Barta bounds for the odd (0,3) level of charges 1 and 1 in a plane at R = 5

An electron in ℝ² has H = −½Δ − 1/r_A − 1/r_B in atomic units, with A and B fixed 5 apart. With ξ = (r_A+r_B)/5 and η = (r_B−r_A)/5, the odd (0,3) state is y f(ξ)g(η), y being the coordinate across the axis, where f has no node and g has 3 nodes. We enclose its energy E without any integral.

Bounds are rounded outwards (lower ones down, upper ones up). Gaps come from the printed bounds.

For E = −(2/25)p², 2r_Ar_B(H−E) acts on fg as the sum of
X = −(ξ²−1)∂² − 3ξ∂ + p²(ξ²−1) − 10ξ and Y = −(1−η²)∂² + 3η∂ + p²(1−η²).
X's lowest eigenvalue α and Y's fourth β grow with p and cancel at this level, so α + β ≥ 0 at some p proves E ≥ −(2/25)p². Barta's inequality, applied between the nodes, keeps them within the ranges of Xf/f and Yg/g for trial functions with the right numbers of nodes. These ratios have poles unless Xf and Yg vanish at the nodes.

From below, take p = 1.145, t = (ξ−1)/(ξ+1) in [0,1), and f = (ξ+1)^(2.867) e^(−1.145ξ)h(t). Then Xf/f has the term (2.29×4.367 − 10)ξ ≥ 0.00043, and the rest is −10.8659 − 9.6532t − [t(1−t)²h″ + (1.5 − 0.846t − 5.234t²)h′]/h. Put h = exp(∫v dt) with v = 1.445. That makes the rest
−13.0334 − 10.5187t + 11.7392t² − 2.0880t³,
whose turning and end values are −13.0334 at t = 0, −15.6225 at 0.52 and −13.9010 at 1. Adding the ξ term's 0.00043, α ≥ −15.623.
Put g = η(η+0.715)(η−0.715)exp(∫v dη) with v = ℓ + η(η+0.715)(η−0.715)(−0.001), where ℓ ≈ 0.1348η has the least degree that makes Yg vanish at −0.715, 0 and 0.715. Then Yg/g = 1.3110 − 1.3110η² − (1−η²)(0.1353 + 0.0153η² − 0.0003η⁴ + (1×10⁻⁶)η⁶) + 3η(0.1353η − 0.001η³) − (−14.4660 − 0.8156η² + 0.006η⁴), the last bracket coming from differentiating the factor η(η+0.715)(η−0.715). That is
15.6417 + 0.0304η² + 0.0066η⁴ − 0.0003η⁶ + (1×10⁻⁶)η⁸,
which runs from 15.6417 at η = 0 to 15.6784 at ±1. So β ≥ 15.641, α + β ≥ 0.018, and E ≥ −(2/25)(1.145)² ≥ −0.1049. Here and below, coefficients are shown rounded, but each step and value uses the exact ones.

From above, take p = 1, and f = (ξ+1)^(3.5) e^(−ξ)h(t). Then Xf/f has the term (2×5 − 10)ξ = 0, and the rest is −12.25 − 14t − [t(1−t)²h″ + (1.5 + t − 6.5t²)h′]/h. Put h = exp(∫v dt) with v = 2.5. That makes the rest
−16 − 22.75t + 28.75t² − 6.25t³,
whose turning and end values are −16.000 at t = 0, −20.991 at 0.47 and −16.250 at 1. So α ≤ −16.00.
Put g = η(η+0.71)(η−0.71)exp(∫v dη) with v ≈ 0.049η, which makes Yg vanish at −0.71, 0 and 0.71. Then Yg/g = 1 − η² − (1−η²)(0.049 + 0.002η²) + 3η(0.049η) − (−14.804 − 0.295η²)
= 15.755 − 0.510η² + 0.002η⁴,
which runs from 15.755 at η = 0 to 15.247 at ±1. So β ≤ 15.76, α + β ≤ −0.24, and E ≤ −(2/25)(1)² ≤ −0.0800.

At p = 1.145, α's floor −15.623 becomes −20.52 without the coefficient 1.445. At p = 1.145, β's floor 15.641 becomes 11.64 with the node ±0.715 at ±0.665, 11.40 with the node ±0.715 at ±0.765 and 15.643 without the coefficient −0.001. A floor can rise here because the certificate's numbers were rounded. Without (ξ+1)^(2.867), Xf/f would fall like −6.565ξ and give no bound.

Tuning p, the nodes and the polynomials in the two exponents, of the listed degrees in t and η, gives these bounds on E. It starts from a fit to the finite-difference results below. The slack is how far the floors lie under α and β at the true p.
degrees | lower | upper | gap/(−E) | slack under α, β | time
0, 2 | −0.140 | −0.046 | 91% | 5, 0.002 | 0.1 s
0, 4 | −0.140 | −0.046 | 91% | 5, 1×10⁻⁵ | 0.1 s
1, 6 | −0.105 | −0.083 | 21% | 0.2, <10⁻⁶ | 0.2 s
1, 8 | −0.105 | −0.083 | 21% | 0.2, <10⁻⁶ | 0.2 s
2, 10 | −0.1040 | −0.1025 | 1.4% | 0.06, <10⁻⁶ | 0.5 s
3, 14 | −0.10365 | −0.10319 | 0.44% | 0.007, <10⁻⁶ | 0.5 s
4, 18 | −0.103618 | −0.103556 | 0.060% | 0.003, <10⁻⁶ | 0.4 s

Finite differences, uncertified, give E ≈ −0.103596 and α = −β ≈ −15.65, with g vanishing at η ≈ ±0.715.